A donor with three different masses

The masses along x, y and z are 1, 1.25 and 2.5. In effective atomic units H = ½p_x² + 0.4p_y² + 0.2p_z² − 1/r. Enclose E, the lowest level with even parity under x → −x, odd parity under y → −y and odd parity under z → −z, in the 3D continuum.

Bounds are rounded outwards (lower ones down, upper ones up). Gaps and percentages come from the printed numbers.

Lowering every inverse mass to 0.4 leaves a Coulomb level with n = 3, so E ≥ −1/(2·0.4·3²) ≥ −0.13889. The kinetic energy contains 0.2(p_x² + p_y² + p_z²) and 0.2(p_x² + p_y²). Each can take part of the charge, as a Coulomb problem in 3 and 2 dimensions with n ≥ 3 and 3/2. Shares in the ratio 3.6 : 0.9 give E ≥ −1/9 ≥ −0.11112. From above, the trial function r² e^(−λr) with nℓ, abs(m) = 3d, 1 has ⟨H⟩ = (23/70)λ² − (1/3)λ, and λ = 0.51 gives E ≤ −0.08453.

To prove E ≥ ε, show that H − ε has no negative eigenvalue. For a share t of the kinetic energy, write H − ε = [t(p² + λ²)/2 − 1/r] + W. The bracket is diagonal in the Sturmians, which are Coulomb functions with the common exponent λ and ⟨1/r⟩ = 1. Its entries are tλn − 1, with n = radial nodes + ℓ + 1, so only the first few are negative. W is a sum of squares ‖Xψ‖². Projecting each Xψ on a few Sturmians can only lower it, and leaves a finite matrix (Bazley–Fox).

Take t = 0.4, λ = 0.68 and ε = −0.09249, so that W = 0.3p_x² + 0.2p_y² + 0.00001. Drop the last term, which is positive. Let c₁ to c₈ be ψ's coefficients on (nℓ, abs(m)) = (3d, 1), (4d, 1), (5d, 1), (5g, 3), (5g, 1), (6d, 1), (6g, 3), (6g, 1). The bracket is nonnegative on all others, and on these it gives
  −0.184c₁² + 0.088c₂² + 0.36c₃² + 0.36c₄² + 0.36c₅² + 0.632c₆² + 0.632c₇² + 0.632c₈².
Projected on n ≤ 5, the term in p_x² adds
  0.08500(c₁ + (2√6/15)c₂ − (√21/21)c₃ − √2 c₄ + (√14/7)c₅ − (√14/35)c₆ − (√5/5)c₇ + (√35/35)c₈)²
  + 0.08160(c₂ − (√21/14)c₆ − (√30/4)c₇ + (√210/28)c₈)².
The term in p_y² adds
  0.1723(c₁ + (17√6/114)c₂ − 0.1149c₃ + (25√2/76)c₄ + 0.5275c₅ − (2√14/133)c₆ + (5√5/76)c₇ + 0.1668c₈)²
  + 0.1825(c₂ + (9√14/119)c₃ − (√3/102)c₄ − (√21/238)c₅ − (4√21/119)c₆ + (5√30/68)c₇ + 0.4567c₈)²
  + 0.1234(c₃ − (√42/108)c₄ − (√6/36)c₅ + (√6/4)c₆ − (√105/54)c₇ − (√15/18)c₈)²
  + 0.07556(c₄ + (√10/10)c₇)²
  + 0.07556(c₅ + (√10/10)c₈)²
  + 0.06800(c₆)²
  + 0.06800(c₇)²
  + 0.06800(c₈)².
The sum has the diagonal 0.0733, 0.384, 0.504, 0.643, 0.508, 0.761, 0.915, 0.780. Eliminating c₈ down to c₁ gives the pivots 0.780, 0.915, 0.758, 0.505, 0.634, 0.496, 0.347, 0.016. With no negative pivots, E ≥ −0.09249.

Now every square is projected on n ≤ N + 1 and ℓ ≤ max ℓ + 1. The upper bound is Rayleigh–Ritz's on n ≤ N, with its own λ, and both are checked in interval arithmetic.
N | max ℓ | functions | λ | t | lower | upper | gap/binding | seconds, given λ
3 | 2 | 1 | 0.7 | 0.37 | −0.0907 | −0.0845 | 0.070 | 0.05
4 | 3 | 2 | 0.65 | 0.39 | −0.0901 | −0.0845 | 0.064 | 0.05
5 | 4 | 5 | 0.75 | 0.31 | −0.08822 | −0.08781 | 0.0047 | 0.05
7 | 6 | 14 | 0.75 | 0.31 | −0.088065 | −0.088029 | 4.1e-4 | 0.05
9 | 8 | 30 | 0.75 | 0.31 | −0.0880501 | −0.0880452 | 5.6e-5 | 0.06
12 | 11 | 70 | 1 | 0.17 | −0.08804646 | −0.08804609 | 4.2e-6 | 0.07
16 | 12 | 154 | 1 | 0.17 | −0.088046237 | −0.088046215 | 2.5e-7 | 0.1
The binding energy obeys 0.088046215 ≤ −E ≤ 0.088046237, and relative gaps use its lower end. The earlier lower bounds fall short of the best upper one by 58% (heaviest mass), 26% (split charge) and 5.0% (the worked projection).

At N = 9 and ε = −0.0880501, W = 0.345p_x² + 0.245p_y² + 0.045p_z² + 0.0008626. Without the term in p_x², the bound is −0.104; without p_y², the bound is −0.132; without p_z², the bound is −0.0962.

Keeping only the lowest angular momenta, at N = 9 and the same λ, with t searched afresh:
max ℓ | its weight in ψ at N = 16 (uncertified) | lower | upper
2 | 0.9577 | −0.0906 | −0.0845
4 | 0.0410 | −0.088135 | −0.08786
6 | 0.0013 | −0.0880523 | −0.0880387

The best Ritz function's moments (uncertified), with the first trial's in brackets, are ⟨1/r⟩ ≈ 0.176 (0.170), ⟨x²⟩ ≈ 9.63 (7.69), ⟨y²⟩ ≈ 25.0 (23.1), ⟨z²⟩ ≈ 16.1 (23.1), ⟨p_x²⟩ ≈ 0.0301 (0.0372), ⟨p_y²⟩ ≈ 0.104 (0.111) and ⟨p_z²⟩ ≈ 0.158 (0.111).

Other levels, bounded the same way:
sector | level | lower | upper | level − E ≥ | ≤
even in x, even in y, even in z | 1 | −0.715848 | −0.715748 | −0.627802 | −0.627701
even in x, even in y, odd in z | 1 | −0.219996 | −0.219994 | −0.131950 | −0.131947
even in x, odd in y, even in z | 1 | −0.168795 | −0.168793 | −0.080749 | −0.080746

The sector's lowest level of H + gp_z² is concave in g, and its slope is the mean ⟨p_z²⟩. So the chords between lower bounds at ±g and E ≤ −0.088046215 enclose that mean.
g | lower at g | lower at −g | mean ≥ | ≤
0.06 | −0.079902279 | −0.099462718 | 0.135 | 0.191
0.006 | −0.087116307 | −0.089007463 | 0.1549 | 0.1603
0.0006 | −0.087951867 | −0.088140921 | 0.15724 | 0.15785